Bounds on the magnetization curve of the spin-1 Heisenberg antiferromagnet on a 3/8-depleted simple cubic lattice, J = (1, 1, 1, 1)

Spins 1 sit on an infinite simple cubic lattice with 3/8 of its sites removed. Its 3D cell has five sites (A1, A2, B1, B2, C), and B1(1,0,0) is B1 shifted by (1,0,0) cells. Each cell's ten bonds form four symmetry classes:
class 1, J₁ = 1: A1–B1, A1–B1(1,0,0), A2–B2, A2–B2(−1,0,0) (making chains)
class 2, J₂ = 1: B1–B2(0,0,1), B1–B2(−1,0,1) (making chains)
class 3, J₃ = 1: A1–A2, A1–A2(1,0,0) (making chains)
class 4, J₄ = 1: A1–C, A2–C(0,1,0) (making three-site paths)
H = Σ J Sᵢ·Sⱼ − h Σ Sᶻᵢ counts each bond once, with ħ = 1. Bound the ground-state energy per site e at every h ≥ 0, and the field h* at which all spins become polarized.

Decimal bounds and ranges are rounded outwards (lower ends down, upper ends up). Gaps come from the rounded bounds.

Let c₁, c₂, c₃, c₄ be the mean of ⟨S·S⟩ over each class, and m that of ⟨Sᶻ⟩, which by site letter is m = (2/5)m(A) + (2/5)m(B) + (1/5)m(C). Then e = (4/5)c₁ + (2/5)c₂ + (2/5)c₃ + (2/5)c₄ − hm. A piece with total spin T has Tᶻ ≤ T, so any rising line under its levels, plotted against T, is an operator inequality in Tᶻ. Averaged over the piece's symmetry copies, it holds for these means in any state. S₁, S₂, … are a piece's spins as listed, and a sum of spins shares its letter with its quantum number.

The bond A1–B1 has levels −2, −1, 1 at T = 0, 1, 2, so c₁ ≥ max[−2, m(A) + m(B) − 2, 2m(A) + 2m(B) − 3].
The bond B1–B2(0,0,1) likewise gives c₂ ≥ max[−2, 2m(B) − 2, 4m(B) − 3].
The bond A1–A2 likewise gives c₃ ≥ max[−2, 2m(A) − 2, 4m(A) − 3].
The bond A1–C likewise gives c₄ ≥ max[−2, m(A) + m(C) − 2, 2m(A) + 2m(C) − 3].
(a) On the five-arm star {A1, A2, B1, C, A2(1,0,0), B1(1,0,0)}, K = S₂+…+S₆ and T = S₁+K give S₁·K = (1/2)T(T+1) − (1/2)K(K+1) − 1. Its lowest level for each T is −2, −3, −4, −5, −6, −1, 5 at T = 0, 1, 2, 3, 4, 5, 6, and Tᶻ averages to 3m(A) + 2m(B) + m(C). So
  2c₁ + 2c₃ + c₄ ≥ max[−6, 15m(A) + 10m(B) + 5m(C) − 26, 18m(A) + 12m(B) + 6m(C) − 31].
(b) On the square {A1, B2(0,0,1), B1, B1(1,0,0)} (opposite corners first), K = S₁+S₂, L = S₃+S₄ and T = K+L give K·L = (1/2)T(T+1) − (1/2)L(L+1) − (1/2)K(K+1). Its lowest level for each T is −6, −5, −3, 0, 4 at T = 0, 1, 2, 3, 4, and Tᶻ averages to m(A) + 3m(B). So
  2c₁ + 2c₂ ≥ max[−6, m(A) + 3m(B) − 6, 2m(A) + 6m(B) − 7, 3m(A) + 9m(B) − 9, 4m(A) + 12m(B) − 12].
(c) On the two-arm star {A1, B1, C}, K = S₂+S₃ and T = S₁+K give S₁·K = (1/2)T(T+1) − (1/2)K(K+1) − 1. Its lowest level for each T is −2, −3, −1, 2 at T = 0, 1, 2, 3, and Tᶻ averages to m(A) + m(B) + m(C). So
  c₁ + c₄ ≥ max[−3, 2m(A) + 2m(B) + 2m(C) − 5, 3m(A) + 3m(B) + 3m(C) − 7].
(d) The square {A1, B2, A2, A2(1,0,0)} (opposite corners first) has the levels of (b), and Tᶻ averages to 3m(A) + m(B). So
  2c₁ + 2c₃ ≥ max[−6, 3m(A) + m(B) − 6, 6m(A) + 2m(B) − 7, 9m(A) + 3m(B) − 9, 12m(A) + 4m(B) − 12].

Minimizing e under these, with c₁ ≤ 1, c₂ ≤ 1, c₃ ≤ 1, c₄ ≤ 1, |m(A)| ≤ 1, |m(B)| ≤ 1 and |m(C)| ≤ 1, gives a broken line:
h | optimal c₁, c₂, c₃, c₄ | optimal m(A), m(B), m(C) | e ≥
0 to 24/25 | −1, −2, −1, −2 | 1/2, −1/6, −1/2 | −14/5 − (1/30)h
24/25 to 16/15 | −6/5, −9/5, −9/10, −9/5 | 21/40, −7/40, −13/40 | −69/25 − (3/40)h
16/15 to 8/5 | −5/4, −7/4, −5/4, −1 | 3/8, −1/8, 5/8 | −13/5 − (9/40)h
8/5 to 8/3 | −1, −3/2, −3/2, −1 | 1/4, 1/4, 3/4 | −12/5 − (7/20)h
8/3 to 13/4 | −15/14, −10/7, −11/7, −5/7 | 1/7, 2/7, 1 | −82/35 − (13/35)h
13/4 to 17/4 | −15/16, −7/8, −53/32, −13/16 | 3/32, 17/32, 1 | −167/80 − (9/20)h
17/4 to 11/2 | −9/10, −4/5, −8/5, −7/10 | 3/20, 11/20, 1 | −49/25 − (12/25)h
11/2 to 6 | −5/6, −2/3, −4/3, −1/2 | 1/4, 7/12, 1 | −5/3 − (8/15)h
6 to 19/3 | −2/3, −1/3, −7/6, −1/3 | 1/3, 2/3, 1 | −19/15 − (3/5)h
19/3 to 23/3 | −1/2, −1/4, −1, −1/8 | 7/16, 11/16, 1 | −19/20 − (13/20)h
23/3 to 9 | 0, 0, 0, 1/2 | 3/4, 3/4, 1 | 1/5 − (4/5)h
above 9 | 1, 1, 1, 1 | 1, 1, 1 | 2 − h
As e is concave in h, and its slope is at least −1, only the corners need proof, each by a positive combination of the inequalities. For example:
  h = 0: e = (1/5)c₄ + (1/5)(2c₁ + 2c₃ + c₄) + (2/5)(c₁ + c₂) ≥ −2/5 − 6/5 − 6/5 = −14/5
  h = 17/4: e = (1/20)(−m(C)) + (1/10)(c₂ − 4m(B)) + (3/10)(c₄ − 2m(A) − 2m(C)) + (3/10)(c₁ + c₂ − m(A) − 3m(B)) + (1/10)(c₁ + c₄ − 2m(A) − 2m(B) − 2m(C)) + (1/5)(2c₁ + 2c₃ − 3m(A) − m(B)) ≥ −1/20 − 3/10 − 9/10 − 21/20 − 1/2 − 6/5 = −4
  h = 9: e = (3/5)(−m(C)) + (2/5)(c₁ − 2m(A) − 2m(B)) + (2/5)(c₂ − 4m(B)) + (2/5)(c₃ − 4m(A)) + (2/5)(c₁ + c₄ − 3m(A) − 3m(B) − 3m(C)) ≥ −3/5 − 6/5 − 6/5 − 6/5 − 14/5 = −7

Trial states give upper bounds. In the cone state the spins have azimuth 0° at A1, 180° at A2, 180° at B1, 0° at B2, 180° at C, advancing by 0°, 180° and 0° per cell along the axes, and one polar angle θ. So e ≤ −2 sin²θ + 2 cos²θ − h cos θ, which is least at cos θ = (1/8)h, up to 1.
State 1 has all spins up: c₁ = 1, c₂ = 1, c₃ = 1, c₄ = 1 and m = 1, so e ≤ 2 − h.

The pieces are added one at a time below. Gaps are relative to 2.000, the size of the trial energy at h = 0. The last column is what the inequalities allow once e is at most the trial energy, before that is rounded.
h | e ≥ from bonds | with (a) | with (b) | with (c) | with (d) | e ≤ | gap | m over its saturated value
0 | −4.000 | −3.200 | −2.800 | −2.800 | −2.800 | −2.000 (cone) | 40% | ≤ 0.48
2 | −4.000 | −3.400 | −3.125 | −3.125 | −3.100 | −2.250 (cone) | 43% | ≤ 0.65
4 | −4.400 | −4.200 | −4.019 | −3.960 | −3.888 | −3.000 (cone) | 44% | 0.05 to 0.80
6 | −5.200 | −5.200 | −5.139 | −5.000 | −4.867 | −4.250 (cone) | 31% | 0.29 to 0.92
8 | −6.400 | −6.400 | −6.400 | −6.267 | −6.200 | −6.000 (state 1) | 10% | 0.56 to 1.00

Above h = 9 the lower bound equals the polarized state's energy, so h* ≤ 9. The cone is lower than that state up to h = 8. Small tilts εu, with u = −4, 4, 3, −3, 1 on A1, A2, B1, B2, C and reversed with each step along the second axis, do better. As Σ(uᵢ − uⱼ)² is 196, 72, 128 and 50 by class, they change a cell's energy by ε²/2 times hΣSᵢuᵢ² − ΣJSᵢSⱼ(uᵢ − uⱼ)² = 51h − 446, which is negative for h < 446/51. So 8.745 ≤ h* ≤ 9.000.